Where are the electrons of U⁷³⁺?

U⁷³⁺ (potassium-like uranium) has 19 electrons and a fixed nucleus, with H = Σᵢ(−½∇ᵢ² − 92/rᵢ) + W (continuum, nonrelativistic, atomic units), where W sums 1/rᵢⱼ over 171 pairs. Let n count the electrons within R of the nucleus. Bound ⟨n⟩ in an exact ground state, of energy E, for R = 0.022, 0.089 and 0.22 bohr.

Bounds are rounded outwards (lower ones down, upper ones up). The gap and percentages come from the printed numbers.

The Hartree–Fock determinant [Ar] 3d ²D gives E ≤ −19422. So for any number t, a lower bound L on H + tn gives, in the ground state, t⟨n⟩ ≥ L − E ≥ L + 19422. Smearing the 19 electrons to Gaussians of width s lowers their repulsion, and their difference from a screening charge (charges q shaped like exp(−r²/a²)) has a positive Coulomb energy. Dropping that square gives Onsager's inequality W ≥ Σᵢu(rᵢ) − D, with u(r) = maxₛ[Σq erf(r/√(a² + s²))/r − 1/(√(2π)s)] and D = ΣΣqq′/√(π(a² + a′²)). That leaves independent electrons, whose lowest levels we add up. At t = 0, (q, a) = (1.8, 0.016), (6.9, 0.047), (10.3, 0.14) gives D ≤ 1760.99 (the unrounded sum of self-energies near 80.8, 404, 302 and cross terms near 282, 148, 543). At a few radii, with one term for each Gaussian and the smeared electron's self-energy last, adding the terms as rounded:

r | best s | u(r) | screened charge 92 − ru
0.01 | 0.011 | 96 + 159 + 83 − 36 = 302 | 89.0
0.02 | 0.014 | 73 + 150 + 82 − 28 = 277 | 86.5
0.05 | 0.024 | 35.5 + 113.1 + 78.6 − 16.6 = 210.6 | 81.5
0.1 | 0.043 | 18.0 + 67.2 + 68.6 − 9.3 = 144.5 | 77.6
0.2 | 0.082 | 9.0 + 34.4 + 47.3 − 4.9 = 85.8 | 74.8

Lower bounds on the filled levels of −½∇² − 92/r + u are 1s² −3946.37, 2s² −867.60, 2p⁶ −850.80, 3s² −353.07, 3p⁶ −346.14, 3d −334.71, so E ≥ −17850.43 − 1760.99 ≥ −19612. That gap, 190 or 0.98% of the upper bound's size, gets divided by t, so t can't be small, while a large t distorts the atom.

The term tn is a barrier of radius R for t > 0, which bounds the count from below, and a well for t < 0, which bounds it from above. The screening is refitted each time. The table has the best t of a round series, and, if that gives information, a smaller and a larger one.

R | t | L | count
0.022 | 500 | −18630 | ≥ 1.5
0.022 | 1000 | −17704 | ≥ 1.7
0.022 | 2000 | −16092 | ≥ 1.6
0.022 | −500 | −20656 | ≤ 2.5
0.022 | −1000 | −21767 | ≤ 2.4
0.022 | −2000 | −24231 | ≤ 2.5
0.089 | 150 | −18140 | ≥ 8.5
0.089 | 300 | −16738 | ≥ 8.9
0.089 | 700 | −13949 | ≥ 7.8
0.089 | −70 | −20322 | ≤ 12.9
0.089 | −150 | −21233 | ≤ 12.1
0.089 | −300 | −23179 | ≤ 12.6
0.22 | 70 | −18369 | ≥ 15.0
0.22 | 150 | −17050 | ≥ 15.8
0.22 | 300 | −15133 | ≥ 14.2
0.22 | −500 | −28932 | ≤ 19.1 (no information)
0.22 | −1000 | −38388 | ≤ 18.97
0.22 | −2000 | −57366 | ≤ 18.98

For the barrier of height 1000 and radius 0.022, (q, a) = (1.7, 0.017), (6.9, 0.05), (10.4, 0.14) gives D ≤ 1692.68 and, per electron, the lower bounds 1s² −3229.47, 2s² −816.01, 2p⁶ −815.29, 3s² −340.19, 3p⁶ −335.48, 3d −335.22, so H + tn ≥ −16011.18 − 1692.68 ≥ −17704. Hence ⟨n⟩ ≥ (−17704 + 19422)/1000 ≥ 1.7.

For the well of depth 1000 and radius 0.022, (q, a) = (2.1, 0.016), (6.4, 0.044), (10.4, 0.13) gives D ≤ 1872.56 and, per electron, the lower bounds 1s² −4719.88, 2s² −906.30, 2p⁶ −903.34, 3s² −362.38, 3p⁶ −360.57, 3d −332.94, so H + tn ≥ −19893.52 − 1872.56 ≥ −21767. Hence ⟨n⟩ ≤ (−21767 + 19422)/(−1000) ≤ 2.4.

Taking the best rows, and that the count lies between 0 and 19:

R | subshells with ⟨r⟩ < R | determinant's count | certified count | enclosed charge 92 − ⟨n⟩
0.022 | 1s | 2.0 | 1.7 to 2.4 | 89.6 to 90.3
0.089 | 1s 2s 2p | 10.0 | 8.9 to 12.1 | 79.9 to 83.1
0.22 | 1s 2s 2p 3s 3p 3d | 18.0 | 15.8 to 18.97 | 73.03 to 76.2

The intervals span 35%, 32% and 18% of the determinant's counts. On average at most 3.2 electrons lie beyond 0.22 bohr, and at least 0.03 do.